3-state Potts model on the NbO net, with J₁, J₂, J₃ and J₄

The infinite NbO net consists of the integer points (x, y, z) with one or two odd coordinates, with metric R² = x² + y² + z². Each site has one of 3 colours s, and H = Σ J δ(sᵢ, sⱼ), counting each pair once, with couplings labelled by symmetry class.

class | R² | example | pairs per site
1 | 1 | (1,0,0) to (1,1,0) | 2
2 | 2 | (1,0,0) to (0,1,0) | 4
3 | 3 | (1,1,0) to (0,0,1) | 4
4 | 4 | (0,1,0) to (2,1,0), a site at its midpoint | 2

Bound the ground-state energy per site, E₀, for (J₁, J₂, J₃, J₄) = (−4, 1, 1, 1), (10, −1, 3, 2), (−4, 3, −3, 4) and (6, 1, 2, −1).

With spatial averages P = ⟨δ(sᵢ, sⱼ)⟩, the energy per site is E = 2J₁P₁ + 4J₂P₂ + 4J₃P₃ + 2J₄P₄. An inequality that holds in every state of a small cluster can be averaged over all the cluster's symmetry images. That makes it a linear constraint on these moments in any configuration, periodic or not. Below, a, b, c, … are the values on a cluster's sites, in order, and brackets give the classes of their pairs. Each step adds a constraint that the last optimum violates, and minimizes E again. The steps were picked from a wider search, with the final certificate known.

For (−4, 1, 1, 1), E = −8P₁ + 4P₂ + 4P₃ + 2P₄. Term by term, E ≥ −8 at the moments (P₁, P₂, P₃, P₄) = (1, 0, 0, 0).
On the right triangle a (1,0,0), b (0,1,0), c (1,1,0) [ac, bc in class 1; ab in 2], weights 1, 1, −1 give ⟨Σ N²⟩ = 3 − 4P₁ + 2P₂ ≥ 1, or L₁ = 1 − 2P₁ + P₂ ≥ 0. Here N is the total weight of the sites of one colour, and 3 integers with a given sum have the least Σ N² when as equal as possible. It was −1 at the last optimum; now linear programming gives E ≥ −4 at (1, 1, 0, 0).
On the tetrahedron a (1,−1,0), b (1,1,0), c (0,0,1), d (2,0,1) [ac, ad, bc, bd in 3; ab, cd in 4], unit weights give ⟨Σ N²⟩ = 4 + 8P₃ + 4P₄ ≥ 4+1+1, or L₂ = −1 + 4P₃ + 2P₄ ≥ 0. It was −1; now E ≥ −3 at (1, 1, 0, 1/2).
On a (1,−1,0), b (1,0,0), c (1,1,0), d (0,0,1) [ab, bc in 1; bd in 2; ad, cd in 3; ac in 4], weights 1, −1, 1, 1 give ⟨Σ N²⟩ = 4 − 4P₁ − 2P₂ + 4P₃ + 2P₄ ≥ 1+1, or L₃ = 1 − 2P₁ − P₂ + 2P₃ + P₄ ≥ 0. It was −3/2, but (5/8, 1/4, 0, 1/2) still reaches −3.
On a (1,0,−1), b (1,0,0), c (0,1,0), d (1,1,0), e (2,1,0), f (1,0,1), with [ab] for δ(a, b), add these lines, whose means follow the arrows:
  −([ab] + [bf] + [cd] + [de]) − 3[bd] → −7P₁
  [ad] + [bc] + [be] + [df] → 4P₂
  [ac] + [ae] + [cf] + [ef] → 4P₃
  [af] + [ce] → 2P₄
Over 3⁶ states the least sum is −2, so L₄ = 2 − 7P₁ + 4P₂ + 4P₃ + 2P₄ ≥ 0. It was −3/8; now E ≥ −8/3 at (2/3, 1/3, 0, 2/3).
The certificate is E + 8/3 = (2/3)L₁ + (2/9)L₃ + (8/9)L₄, in which no term is negative. From above, a search of periodic cells suggests colour 1 where z ≡ 0 mod 3; colour 2 for 2; otherwise colour 3 (9-site cell). Per cell 12 of 18, 12 of 36, 0 of 36 and 12 of 18 pairs are alike, which matches the optimum, so E₀ = −8/3.
Relative to the ordering energy (a uniformly random configuration’s energy minus this one’s), 2/3 + 8/3 = 10/3, the gap went 160%, 40%, 10%, 10%, 0, and dropping one constraint reopens it to 10% (L₁), 10% (L₃) or 10% (L₄). For general couplings the multipliers are (−4J₁ − 4J₂ − 10J₄)/3 on L₁, (2J₄ − 4J₁ − 16J₂)/9 on L₃, (2J₁ + 8J₂ + 8J₄)/9 on L₄ and 4J₃ − 4J₄ on P₃. Varying J₃ alone, the proof holds for J₃ ≥ 1.

For (10, −1, 3, 2), E = 20P₁ − 4P₂ + 12P₃ + 4P₄. With L₁ to L₄, E ≥ −2 at (0, 1, 0, 1/2).
On (1,0,0), (0,1,0), (2,1,0) [ab, ac in 2; bc in 4], weights −1, 1, 1 give ⟨Σ N²⟩ = 3 − 4P₂ + 2P₄ ≥ 1, or L₅ = 1 − 2P₂ + P₄ ≥ 0. It was −1/2; now E ≥ −1 at (0, 3/4, 0, 1/2).
The certificate is E + 1 = L₂ + 2L₅ + 20P₁ + 8P₃. Take colour 1 where x − y − z ≡ 0 mod 4; colour 2 for 2; otherwise colour 3 (12-site cell). Per cell 0 of 24, 36 of 48, 0 of 48 and 12 of 24 pairs are alike, which matches the optimum, so E₀ = −1.
Relative to the ordering energy, 32/3 + 1 = 35/3, the gap went 8.6%, 0, and dropping one constraint reopens it to 8.6% (L₂) or 8.6% (L₅). As P₄ = 1/2 + (1/2)L₂ − 2P₃, any configuration within ε of E₀ has 1/2 − (1/4)ε ≤ P₄ ≤ 1/2 + (1/2)ε.

For (−4, 3, −3, 4), E = −8P₁ + 12P₂ − 12P₃ + 8P₄. With L₁ to L₅, E ≥ −16 at (1/2, 0, 1, 0).
On (0,1,0), (2,1,0), (1,0,1) [ac, bc in 3; ab in 4], weights 1, 1, −1 give ⟨Σ N²⟩ = 3 − 4P₃ + 2P₄ ≥ 1, or L₆ = 1 − 2P₃ + P₄ ≥ 0. It was −1; now E ≥ −10 at (1/2, 0, 1/2, 0).
On the square a (1,0,0), b (0,1,0), c (2,1,0), d (1,2,0) [ab, ac, bd, cd in 2; ad, bc in 4], unit weights give ⟨Σ N²⟩ = 4 + 8P₂ + 4P₄ ≥ 4+1+1, or L₇ = −1 + 4P₂ + 2P₄ ≥ 0. It was −1; now E ≥ −9 at (1/2, 0, 3/4, 1/2).
On a (1,−1,0), b (1,0,0), c (1,1,0), d (0,0,1), e (2,0,1) [ab, bc in 1; bd, be in 2; ad, ae, cd, ce in 3; ac, de in 4], weights −1, 1, −1, 1, 1 give ⟨Σ N²⟩ = 5 − 4P₁ + 4P₂ − 8P₃ + 4P₄ ≥ 1, or L₈ = 1 − P₁ + P₂ − 2P₃ + P₄ ≥ 0. It was −1/2; now E ≥ −6 at (1/2, 0, 1/2, 1/2).
On a (0,0,−1), b (1,0,−1), c (0,−1,0), d (1,−1,0), e (−1,0,0), f (1,0,0), g (0,1,0), k (1,1,0), l (0,0,1), m (1,0,1), add:
  −3([ab] + [cd] + [gk] + [lm]) − 4([bf] + [df] + [fk] + [fm]) → −28P₁
  7([bd] + [bk] + [dm] + [km]) + 2([ac] + [af] + [ag] + [cf] + [cl] + [fg] + [fl] + [gl]) − ([ae] + [ce] + [eg] + [el]) → 40P₂
  −3([ad] + [ak] + [bc] + [bg] + [cm] + [dl] + [gm] + [kl]) → −24P₃
  7([bm] + [dk]) → 14P₄
  [al] + [cg] − 2[ef] → 0, in a further class 4′, with R² = 4
  3([be] + [de] + [ek] + [em]) − 3([am] + [bl] + [ck] + [dg]) → 0, in a further class 5, with R² = 5
Over 3¹⁰ states the least sum is −12, so L₉ = 6 − 14P₁ + 20P₂ − 12P₃ + 7P₄ ≥ 0. It was −7/2; now E ≥ −43/8 at (7/16, 1/4, 13/32, 0).
On a (1,0,0), b (0,1,0), c (2,1,0), d (1,2,0), e (1,1,2) [ab, ac, bd, cd in 2; ad, bc in 4; ae, be, ce, de in 5], unit weights give ⟨Σ N²⟩ = 5 + 8P₂ + 4P₄ + 8P₅ ≥ 4+4+1, or −1 + 2P₂ + P₄ + 2P₅ ≥ 0. On a (1,0,−1), b (1,0,0), c (0,1,0), d (1,1,0), e (2,1,0), f (1,2,0), g (1,0,1) [ab, bd, bg, cd, de, df in 1; ad, bc, be, cf, dg, ef in 2; ac, ae, cg, eg in 3; ag, bf, ce in 4; af, fg in 5], weights −1, 1, 1, −1, 1, 1, −1 give ⟨Σ N²⟩ = 7 − 12P₁ + 12P₂ − 8P₃ + 6P₄ − 4P₅ ≥ 1, or 3 − 6P₁ + 6P₂ − 4P₃ + 3P₄ − 2P₅ ≥ 0. Adding these two cancels P₅ and leaves 2 − 6P₁ + 8P₂ − 4P₃ + 4P₄ ≥ 0, or L₁₀ = 1 − 3P₁ + 4P₂ − 2P₃ + 2P₄ ≥ 0. It was −1/8; now E ≥ −85/16 at (11/32, 3/16, 31/64, 1/8).
The certificate is E + 85/16 = (11/16)L₇ + (19/4)L₈ + (1/8)L₉ + (1/2)L₁₀. Take colour 1 at (0,1,0), (1,1,0), (0,0,1), (1,0,3); colour 2 at (1,0,0), (1,0,1), (0,1,2), (0,1,3); otherwise colour 3, with periods (2,2,0), (2,0,2), (0,2,2) (12-site cell). Per cell 6 of 24, 12 of 48, 24 of 48 and 0 of 24 pairs are alike, and the moments are (1/4, 1/4, 1/2, 0), so −85/16 ≤ E₀ ≤ −5. The gap, (1/8)·(3/2) + (1/2)·(1/4) = 5/16, comes from L₉ = 3/2 and L₁₀ = 1/4. The search did not close it.
Relative to the ordering energy, 5, the gap went 220%, 100%, 80%, 20%, 7.5%, 6.3%, and dropping one constraint widens it to 20% (L₇), 15% (L₈), 10% (L₉) or 7.5% (L₁₀). The simpler choice of colour 1 at (0,1,0); colour 2 at (1,0,0); otherwise colour 3, with periods (1,1,1), (1,−1,1), (−1,1,1) (3-site cell) has moments (0, 0, 1, 1), so the certificate's nonzero terms are L₇ = 1, L₉ = 1 and L₁₀ = 1, and it lies (11/16)·1 + (1/8)·1 + (1/2)·1 = 21/16 above the lower bound.

For (6, 1, 2, −1), E = 12P₁ + 4P₂ + 8P₃ − 2P₄. With L₁ to L₁₀, E ≥ −2 at (0, 0, 0, 1).
On the tetrahedron a (1,0,0), b (0,1,0), c (1,1,0), d (1,0,1) [ac, ad, bc in 1; ab, cd in 2; bd in 3], unit weights give ⟨Σ N²⟩ = 4 + 6P₁ + 4P₂ + 2P₃ ≥ 4+1+1, or L₁₁ = −1 + 3P₁ + 2P₂ + P₃ ≥ 0. It was −1; now E ≥ 0 at (0, 1/2, 0, 1).
On a (1,0,0), b (0,1,0), c (1,1,0), d (0,0,1), e (1,0,1), add:
  2([ac] + [ae] + [bc] + [de]) → 8P₁
  2[ce] + [ab] + [ad] + [bd] → 5P₂
  2([be] + [cd]) → 4P₃
Over 3⁵ states the least sum is 3, so L₁₂ = −3 + 8P₁ + 5P₂ + 4P₃ ≥ 0. It was −1/2; now E ≥ 2/5 at (0, 3/5, 0, 1).
On the octahedron a (1,0,0), b (0,1,0), c (1,1,0), d (0,0,1), e (1,0,1), f (0,1,1), add:
  2([ac] + [ae] + [bc] + [bf] + [de] + [df]) → 12P₁
  [ab] + [ad] + [bd] + [ce] + [cf] + [ef] → 6P₂
  2([af] + [be] + [cd]) → 6P₃
Over 3⁶ states the least sum is 4, so L₁₃ = −2 + 6P₁ + 3P₂ + 3P₃ ≥ 0. It was −1/5; now E ≥ 2/3 at (0, 2/3, 0, 1).
The certificate is E − 2/3 = (4/3)L₁₃ + 4P₁ + 4P₃ + 2(1 − P₄). Take colour 1 at (1,0,0); colour 2 at (0,1,0), (0,0,1); otherwise colour 3, with periods (2,0,0), (0,2,0), (0,0,2) (6-site cell). Per cell 0 of 12, 16 of 24, 0 of 24 and 12 of 12 pairs are alike, which matches the optimum, so E₀ = 2/3.
Relative to the ordering energy, 22/3 − 2/3 = 20/3, the gap went 40%, 10%, 4.0%, 0, and dropping one constraint reopens it to 4.0% (L₁₃). For general couplings the multipliers are 4J₂/3 on L₁₃, 2J₁ − 8J₂ on P₁, 4J₃ − 4J₂ on P₃ and −2J₄ on (1 − P₄). Varying J₄ alone, the proof holds for J₄ ≤ 0.

The searches whose results were kept took 0.6 s.